Laser alignment of SBr₂ at 10 GW/cm²

Treat SBr₂ as a rigid rotor with polarizabilities 14.54, 9.13 and 7.48 Å³ along its principal axes of inertia a, b and c (B3LYP/def2-TZVPPD), in a linearly polarized, nonresonant laser. With no angular momentum about the polarization, a state is a function of the polarization's direction n = (x, y, z) in that frame. In GHz, with L = −i n×∇ on the unit sphere, rounded rotational constants, a coupling of 0.3163 per Å³·GW/cm² and an isotropic shift dropped,

H = 10.6 L_x² + 1.04 L_y² + 0.947 L_z² − 22.3x² − 5.2y².

Ignoring nuclear spin, bound the ground level E, the distance δ to the lowest level that is odd under n → −n, and the alignment ⟨x²⟩. All claims are about this model, not about experiment.

Bounds, including derived ones, are rounded outwards (lower ones down, upper ones up). Percentages come from the printed numbers.

Write X = x², Y = y² and Z = z², so that X + Y + Z = 1. Since ‖(iL_x − w·yz)ψ‖² ≥ 0, L_x² ≥ w(Z − Y) − w²YZ for any real w, and cyclically for the other axes. The choices w = (−0.134, 3.9, −3.766) give

10.6 L_x² ≥ −1.4204(Z − Y) − 0.1903336YZ,
1.04 L_y² ≥ 4.056(X − Z) − 15.8184ZX,
0.947 L_z² ≥ −3.566402(Y − X) − 13.431069932XY,

so H ≥ U ≈ −14.6776X − 7.346Y − 5.4764Z − 0.1903YZ − 15.8184ZX − 13.4311XY. A quadratic on a triangle is lowest at a corner, or at a stationary point of an edge or of the inside. The corners give −14.6776, −7.3460 and −5.4764, and the stationary points −15.3696 at (0.791, 0, 0.209), −15.3701 at (0.773, 0.227, 0) and −15.3710 at (0.781, 0.126, 0.094). Hence E ≥ −15.371, where the potential alone gives −22.3.

The table shows what each square is worth, with the other w's optimized again. If the w's add to zero, U is the local energy of the exponential of a quadratic form, as in Barta's method. Slack is the distance to the best upper bound below, −14.55667180, relative to the zero-point energy 7.74.

choice | bound | slack
all three free | −15.371 | 11%
sum zero: (−0.134, 3.9, −3.766) | −15.371 | 11%
without 10.6 L_x² | −15.390 | 11%
without 1.04 L_y² | −17.31 | 36%
without 0.947 L_z² | −17.10 | 33%

Here the third free parameter gains almost nothing over Barta's form.

From above, |x|³ has ⟨x²⟩ = 7/9 and energy 1.987·9/5 − 22.3·7/9 − 5.2/9, so E ≤ −14.345, too high by 2.7% of the zero-point energy. To converge, keep the spherical harmonics of one parity up to degree J (Ritz's upper bound), and among the rest replace the potential by −22.3. That lowers H and leaves only degree J + 2 coupled, while higher degrees lie above 0.947(J + 4)(J + 5) − 22.3.

J (even, odd) | E | odd level | δ | time
0, 1 | [−20, −9] | [−16.7, −12.4] | [−8, 8] | 10 ms
2, 3 | [−14.96, −14.04] | [−14.54, −14.38] | [−0.5, 0.6] | 10 ms
4, 5 | [−14.561, −14.542] | [−14.4916, −14.4897] | [0.050, 0.072] | 20 ms
6, 7 | [−14.55669, −14.55656] | [−14.4912466, −14.4912387] | [0.06531, 0.06546] | 20 ms
8, 9 | [−14.55667217, −14.55667180] | [−14.491245698, −14.491245681] | [0.0654261, 0.0654265] | 20 ms

This passes the three squares at J = 2. Without the laser δ would be 1.987, so it is now 0.033 of that. E is concave in the coefficient 22.3 of −x², with slope −⟨x²⟩. It is at least −14.40342 at 22.1 and −14.71021 at 22.5, and at most −14.55667 midway. So (−14.40342 + 14.55667)/0.2 ≤ ⟨x²⟩ ≤ (−14.55667 + 14.71021)/0.2, and the a axis of SBr₂ has 0.7662 ≤ ⟨x²⟩ ≤ 0.7677. The last Ritz state has means (0.767, 0.118, 0.115) for (X, Y, Z), uncertified.

Gaps and ratios use the printed bounds unless stated. Intermediate decimals and uncertified values are each rounded from full precision.